A sum of squares for the cluster model in a field on two tetrahedra that share an edge

Each site has a spin ½ with Pauli matrices X, Y, Z, and a string is a product of these. Enclose the lowest eigenvalue E₀ of
  (a) H = −2X₁Z₂Z₃Z₄ − 2Z₁X₂Z₃Z₄ − Z₁Z₂X₃Z₄Z₅Z₆ − Z₁Z₂Z₃X₄Z₅Z₆ − 2Z₃Z₄X₅Z₆ − 2Z₃Z₄Z₅X₆ − X₁ − X₂ − X₃ − X₄ − X₅ − X₆
  (b) H = −2X₁Z₂Z₃Z₄ − 2Z₁X₂Z₃Z₄ − 2Z₁Z₂X₃Z₄Z₅Z₆ − 2Z₁Z₂Z₃X₄Z₅Z₆ − 2Z₃Z₄X₅Z₆ − 2Z₃Z₄Z₅X₆ − 3X₁ − 3X₂ − X₃ − X₄ − 3X₅ − 3X₆

Bounds are rounded outwards (lower ones down, upper ones up). Unless stated otherwise, percentages come from the rounded numbers as printed.

(a) Giving each term its own lowest eigenvalue, E₀ ≥ −16. The aim is to write the energy as a constant plus squares A†A, whose means cannot be negative. H is unchanged by the site permutations (1 5 2 6), (1 2) and (3 4). Average the ground state over the group that these generate, and write ≃ between operators that then have equal means. Then H ≃ −8Z₁X₂Z₃Z₄ − 2Z₁Z₂Z₃X₄Z₅Z₆ − 4X₁ − 2X₃. In A†A, two strings with real coefficients leave a cross term only if they commute, and a relative factor i reverses that. Take
  A₁ = 4 − 2X₆ − 3Y₂Y₄Z₅Z₆
    A₁² = 29 − 16X₆ − 24Y₂Y₄Z₅Z₆ ≃ 29 − 16X₁ − 24Z₁Z₂Y₃Y₅
  A₂ = X₂ − 3X₄ − 3iZ₁X₂Z₃Y₄
    A₂†A₂ = 19 − 6X₂X₄ − 18Z₁X₂Z₃Z₄ ≃ 19 − 6X₁X₃ − 18Z₁X₂Z₃Z₄
  A₃ = 6 − 9X₁Z₂Z₃Z₄ + 3iX₁Y₂Z₃Z₄ + 2iX₁Z₂Z₃Y₄ + 2Y₁Y₃Z₅Z₆
    A₃†A₃ = 134 − 108X₁Z₂Z₃Z₄ + 24Y₁Y₃Z₅Z₆ − 54X₂ − 36X₄ − 36Z₁Z₂X₃Z₄Z₅Z₆ + 12X₂X₄ ≃ 134 − 108Z₁X₂Z₃Z₄ + 24Z₁Z₂Y₃Y₅ − 54X₁ − 36X₃ − 36Z₁Z₂Z₃X₄Z₅Z₆ + 12X₁X₃
Let W = A₁² + 2A₂†A₂ + A₃†A₃, and compare it with the energy term by term:
operator | coefficient in W | in 18H
Z₁X₂Z₃Z₄ | 2·(−18) − 108 = −144 | −144
Z₁Z₂Z₃X₄Z₅Z₆ | −36 | −36
X₁ | −16 − 54 = −70 | −72
X₃ | −36 | −36
Z₁Z₂Y₃Y₅ | −24 + 24 = 0 | 0
X₁X₃ | 2·(−6) + 12 = 0 | 0
1 | 29 + 2·19 + 134 = 201 | 0
So 18H ≃ W − 201 − 2X₁. As ⟨W⟩ ≥ 0 and no string's mean exceeds 1 in size, E₀ ≥ (−201 − 2)/18 = −203/18 ≥ −11.2778.

For an upper bound, start from the state with Z₁X₂Z₃Z₄ = X₁Z₂Z₃Z₄ = Z₃Z₄Z₅X₆ = Z₃Z₄X₅Z₆ = Z₁Z₂Z₃X₄Z₅Z₆ = Z₁Z₂X₃Z₄Z₅Z₆ = 1. With c = cos θ and s = sin θ, U = exp(iθG/2) has U†PU = cP + i·sPG if P anticommutes with G. Apply U in turn for
  G = Y₁X₂Z₃Z₄, c₁ = 24/25, s₁ = −7/25
  G = X₁Y₂Z₃Z₄, c₂ = 24/25, s₂ = −7/25
  G = Z₃Z₄Y₅X₆, c₃ = 24/25, s₃ = −7/25
  G = Z₃Z₄X₅Y₆, c₄ = 24/25, s₄ = −7/25
Only products of the fixed strings have nonzero means in the starting state, so ⟨X₁Z₂Z₃Z₄⟩ = c₂ = 24/25, ⟨Z₁X₂Z₃Z₄⟩ = c₁ = 24/25, ⟨Z₁Z₂X₃Z₄Z₅Z₆⟩ = ⟨Z₁Z₂Z₃X₄Z₅Z₆⟩ = c₁c₂c₃c₄ = 331776/390625, ⟨Z₃Z₄X₅Z₆⟩ = c₄ = 24/25, ⟨Z₃Z₄Z₅X₆⟩ = c₃ = 24/25, ⟨X₁⟩ = −s₁ = 7/25, ⟨X₂⟩ = −s₂ = 7/25, ⟨X₃⟩ = ⟨X₄⟩ = 0, ⟨X₅⟩ = −s₃ = 7/25, ⟨X₆⟩ = −s₄ = 7/25. This gives ⟨H⟩ = −2·(24/25) − 2·(24/25) − 331776/390625 − 331776/390625 − 2·(24/25) − 2·(24/25) − 7/25 − 7/25 − 7/25 − 7/25 ≤ −10.4986.

Hence −11.2778 ≤ E₀ ≤ −10.4986, a gap of 7.4% of the trial energy's depth below the spectrum's mean (at 0). Numerically (uncertified) E₀ ≈ −10.6430, so the lower bound has 81% of the slack. Of the unrounded lower bound's slack in the ground state, in shares rounded to add up, the squares in turn hold 29%, 29%, 29%, and the leftover terms 13%.

(b) Term by term, E₀ ≥ −26. Average as before. Then H ≃ −8Z₁X₂Z₃Z₄ − 4Z₁Z₂Z₃X₄Z₅Z₆ − 12X₁ − 2X₃. Take
  A₁ = 8 − 3Z₁Z₂X₃Z₄Z₅Z₆ − 4Z₃Z₄X₅Z₆ − 6X₅ + 3iY₃Z₄X₅Z₆ − 3Z₃Z₄Z₅ + 2Z₁Z₂Y₄Y₅ + 2Z₁X₂X₅Z₆ − 2Y₂Y₄Z₅Z₆ − iZ₁Z₂Y₃X₄Z₅Z₆ + iZ₁Z₂X₃Y₄Z₅Z₆
    A₁†A₁ = 157 − 48Z₁Z₂X₃Z₄Z₅Z₆ − 64Z₃Z₄X₅Z₆ − 96X₅ − 48Z₃Z₄Z₅ + 18Z₁Z₂Y₄Y₅ + 24Z₁X₂X₅Z₆ − 24Y₂Y₄Z₅Z₆ + 24Z₁Z₂Y₃Y₅ + 12X₃X₄X₅Z₆ + 12Y₂X₃Z₄Y₅ − 12Z₁X₂X₃X₄ − 6X₄ + 48Z₃Z₄Z₆ − 24X₃ − 16Z₁Z₂Z₃X₄Z₅Z₆ − 16Z₁X₂Z₃Z₄ − 16Y₂Z₃X₄Y₅ + 8Z₁Z₂X₃Y₄Y₅ − 8Z₁Z₂Y₃X₄Y₅ − 24Z₁X₂Z₆ + 12Z₁Z₂Y₃X₄Y₅Z₆ − 12Z₁Z₂X₃Y₄Y₅Z₆ + 12Z₁Z₂Z₃X₄X₅ − 4X₃X₅Z₆ + 4Z₁X₂X₃ − 2Z₃Z₄ ≃ 157 − 64Z₁Z₂Z₃X₄Z₅Z₆ − 80Z₁X₂Z₃Z₄ − 96X₁ + 18Z₁Z₂Y₃Y₅ + 24Z₁X₂Z₅X₆ − 4Y₁Z₃X₄Y₅ − 30X₃ − 24Z₁X₂Z₅ + 12Z₁Z₂Z₃X₄X₅ − 2Z₃Z₄
  A₂ = 4 − 4X₂ − 2iX₁Y₂Z₃Z₄ − Z₁X₂Z₅X₆ − Y₂Y₃Z₅Z₆
    A₂†A₂ = 38 − 32X₂ − 8Z₁X₂Z₅X₆ − 8Y₂Y₃Z₅Z₆ − 16X₁Z₂Z₃Z₄ + 8Z₁Z₅X₆ − 4X₁X₃Z₄Z₅Z₆ + 2Z₁Z₂Y₃Y₆ ≃ 38 − 32X₁ − 8Z₁X₂Z₅X₆ − 6Z₁Z₂Y₃Y₅ − 16Z₁X₂Z₃Z₄ + 8Z₁X₂Z₅ − 4Z₁Z₂Z₃X₄X₅
Let W = A₁†A₁ + 3A₂†A₂:
operator | in W | in 16H
Z₁X₂Z₃Z₄ | −80 + 3·(−16) = −128 | −128
Z₁Z₂Z₃X₄Z₅Z₆ | −64 | −64
X₁ | −96 + 3·(−32) = −192 | −192
X₃ | −30 | −32
Z₁Z₂Y₃Y₅ | 18 + 3·(−6) = 0 | 0
Z₁X₂Z₅X₆ | 24 + 3·(−8) = 0 | 0
Y₁Z₃X₄Y₅ | −4 | 0
Z₁X₂Z₅ | −24 + 3·8 = 0 | 0
Z₁Z₂Z₃X₄X₅ | 12 + 3·(−4) = 0 | 0
Z₃Z₄ | −2 | 0
1 | 157 + 3·38 = 271 | 0
So 16H ≃ W − 271 − 2X₃ + 4Y₁Z₃X₄Y₅ + 2Z₃Z₄. Thus E₀ ≥ (−271 − 2 − 4 − 2)/16 = −279/16 = −17.4375.

For an upper bound, start from the state with X₁ = X₂ = X₃ = X₄ = X₅ = X₆ = 1. Apply U in turn for
  G = Y₃Z₄X₅Z₆, c₁ = 12/13, s₁ = 5/13
  G = Z₃Z₄Y₅X₆, c₂ = 12/13, s₂ = 5/13
  G = Y₁X₂Z₃Z₄, c₃ = 12/13, s₃ = 5/13
  G = X₁Y₂Z₃Z₄, c₄ = 12/13, s₄ = 5/13
Then ⟨X₁Z₂Z₃Z₄⟩ = s₄ = 5/13, ⟨Z₁X₂Z₃Z₄⟩ = s₃ = 5/13, ⟨Z₁Z₂X₃Z₄Z₅Z₆⟩ = ⟨Z₁Z₂Z₃X₄Z₅Z₆⟩ = 0, ⟨Z₃Z₄X₅Z₆⟩ = s₁ = 5/13, ⟨Z₃Z₄Z₅X₆⟩ = s₂ = 5/13, ⟨X₁⟩ = c₃ = 12/13, ⟨X₂⟩ = c₄ = 12/13, ⟨X₃⟩ = ⟨X₄⟩ = c₁c₂c₃c₄ = 20736/28561, ⟨X₅⟩ = c₂ = 12/13, ⟨X₆⟩ = c₁ = 12/13. This gives ⟨H⟩ = −2·(5/13) − 2·(5/13) − 2·(5/13) − 2·(5/13) − 3·(12/13) − 3·(12/13) − 20736/28561 − 20736/28561 − 3·(12/13) − 3·(12/13) ≤ −15.6058.

Hence −17.4375 ≤ E₀ ≤ −15.6058, a gap of 12% of the trial energy's depth below the spectrum's mean (at 0). Numerically E₀ ≈ −16.1855, so the lower bound has 68% of the slack. The squares hold 46%, 28%, and the leftover terms 26%.